Temple's bound by hand for the lowest Pᵉ level of charges −2, −3, +6 with masses 3, 1, ∞

Particles 1, 2 and 3 have charges −2, −3, +6 and masses 3, 1, ∞, and move in continuous space. With ħ = 1,
H = p₁²/6 + p₂²/2 − 12/r₁ − 18/r₂ + 6/r₁₂,
where r₁ and r₂ are measured from particle 3.
The Pᵉ sector has L = 1 and even parity. It has no s orbitals, so its continuum starts at E∞ = −54, the 2p energy of the pair (1, 3). Enclose its lowest level E₁ with a single exponential, relative to the binding energy B = E∞ − E₁.

Bounds are rounded outwards (lower ones down, upper ones up). Gaps and the final percentages come from the printed numbers.

The next level. Removing the positive term 6/r₁₂ lowers the first levels to −94.5 (2p2p), −72 (2p3p) and −64.5 (3p2p). On 2p2p and 2p3p, r₁₂ has the matrix D ≈ [0.31493, −0.090215; −0.090215, 0.71172], and by Cauchy–Schwarz 1/r₁₂ is at least the operator that is D⁻¹ on them and 0 elsewhere (Bazley's projection). Adding 6D⁻¹ to their energies gives [−74.730, 2.506; 2.506, −63.252], with eigenvalues −75.253 and −62.729. 3p2p and the higher states stay put, so, rounding down, E₂ ≥ −64.5. With no level in between, (H − E₁)(H + 64.5) ≥ 0, which is Temple's E₁ ≥ ⟨H⟩ − σ²/(−64.5 − ⟨H⟩) for a state with ⟨H⟩ < −64.5 and variance σ².

An uncorrelated function. Take φ = A exp(−18r₁ − 6r₂), with wⱼ = xⱼ + iyⱼ, A = w₁z₂ − z₁w₂ and θᵢ the angle at particle i:
Hφ/φ = −72 − 6/r₂ + 6/r₁₂.
Here ⟨1/r₂⟩ = 3 and ⟨1/r₁₂⟩ = 2817/1024, so ⟨H⟩ ≈ −72.0000 − 18.0000 + 16.5059 = −73.4941, which rounds up to −73.494. Also ⟨1/r₁₂²⟩ = 675/256 + (6561/1024) ln(3) ≈ 9.676, ⟨1/r₂²⟩ = 12 and ⟨1/(r₂r₁₂)⟩ = 2619/256. The covariances of 1/r₂ and 1/r₁₂ are
[3.000, 1.978; 1.978, 2.108].
Weighted by the coefficients in Hφ/φ, the diagonal gives 108.0 + 75.9 and the cross terms −142.4, so σ² ≈ 41.5. Subtracting 41.5/8.994 gives −78.11 ≤ E₁ ≤ −73.494.

A correlated function. Take φ = A exp(−18r₁ − 8.5r₂ + 1.3r₁₂):
Hφ/φ ≈ −91.2517 − 1/r₂ + 38/(15r₁₂) + 7.8 cos θ₁ + 11.05 cos θ₂.
Here ⟨1/r₂⟩ ≈ 3.673, ⟨1/r₁₂⟩ ≈ 3.123, ⟨cos θ₁⟩ ≈ 0.4192 and ⟨cos θ₂⟩ ≈ 0.8878, so ⟨H⟩ ≈ −91.2517 − 3.6730 + 7.9116 + 3.2698 + 9.8102 = −73.9331, which rounds up to −73.933. The covariances of 1/r₂, 1/r₁₂, cos θ₁ and cos θ₂ are
[4.67, 2.49, 0.276, −0.205; 2.49, 2.52, −0.0611, −0.129; 0.276, −0.0611, 0.163, −0.0144; −0.205, −0.129, −0.0144, 0.0256].
Weighted by the coefficients in Hφ/φ, the diagonal gives 4.67 + 16.17 + 9.92 + 3.13 and the cross terms −24.51, so σ² ≈ 9.38. Subtracting 9.38/9.433 gives −74.928 ≤ E₁ ≤ −73.933.

For scale, a separate calculation with 126 Hylleraas terms gives −74.126039 ≤ E₁ ≤ −74.125941, whose upper end gives B ≈ 20.1. These are several choices of exp(−αr₁ − βr₂ + γr₁₂), some tuned on a coarse grid:
choice | α, β, γ | E₁ ≤ | σ² | E₁ ≥ | gap/B
hydrogenic | 18, 9, 0 | −71.611 | 135 | −90.6 | 0.94
tuned for ⟨H⟩ at γ = 0 | 17.5, 7, 0 | −73.772 | 43.01 | −78.42 | 0.23
tuned for Temple at γ = 0 | 18, 6, 0 | −73.494 | 41.5 | −78.11 | 0.23
tuned for ⟨H⟩ | 17.5, 7.5, 0.8 | −74.025 | 14.48 | −75.546 | 0.076
tuned for Temple | 18, 8.5, 1.3 | −73.933 | 9.38 | −74.928 | 0.050
exact cusps | 18, 9, 2.25 | −73.668 | 30.95 | −77.05 | 0.17

One more term, ψ = (1 + t f) A exp(−18r₁ − 8.5r₂ + 1.3r₁₂), with t chosen for the lower bound:
f | t | E₁ ≤ | σ² | E₁ ≥ | gap/B
r₁₂² | −0.22 | −73.8663 | 9.403 | −74.871 | 0.050
r₁r₂ cos θ₃ | 1.2 | −73.9749 | 6.46 | −74.657 | 0.034
(r₁ − r₂)² | 0.35 | −73.990 | 8.24 | −74.859 | 0.043
r₂² | 0.76 | −74.03079 | 7.532 | −74.822 | 0.039
The table leaves out f = r₁₂, r₁r₂, r₁, r₂ and (r₁₂ − r₂), each of which removes under 3% of the lower bound's error. For f = r₁r₂ cos θ₃, in Lehmann's form, E₁ ≥ −64.5 + ‖(H + 64.5)ψ‖²/⟨ψ|H + 64.5|ψ⟩ ≈ −64.5 − (98.36 − 4.197t + 1.474t²)/(9.433 + 0.005509t − 0.02907t²), which at t = 1.2 is at least −74.657.

Measured from −74.125941, that function's upper bound is 0.75% of B higher and its lower bound 2.6% lower, against 101% without repulsion. Bazley's small matrix itself gives E₁ ≥ −75.26, which is 5.6% lower.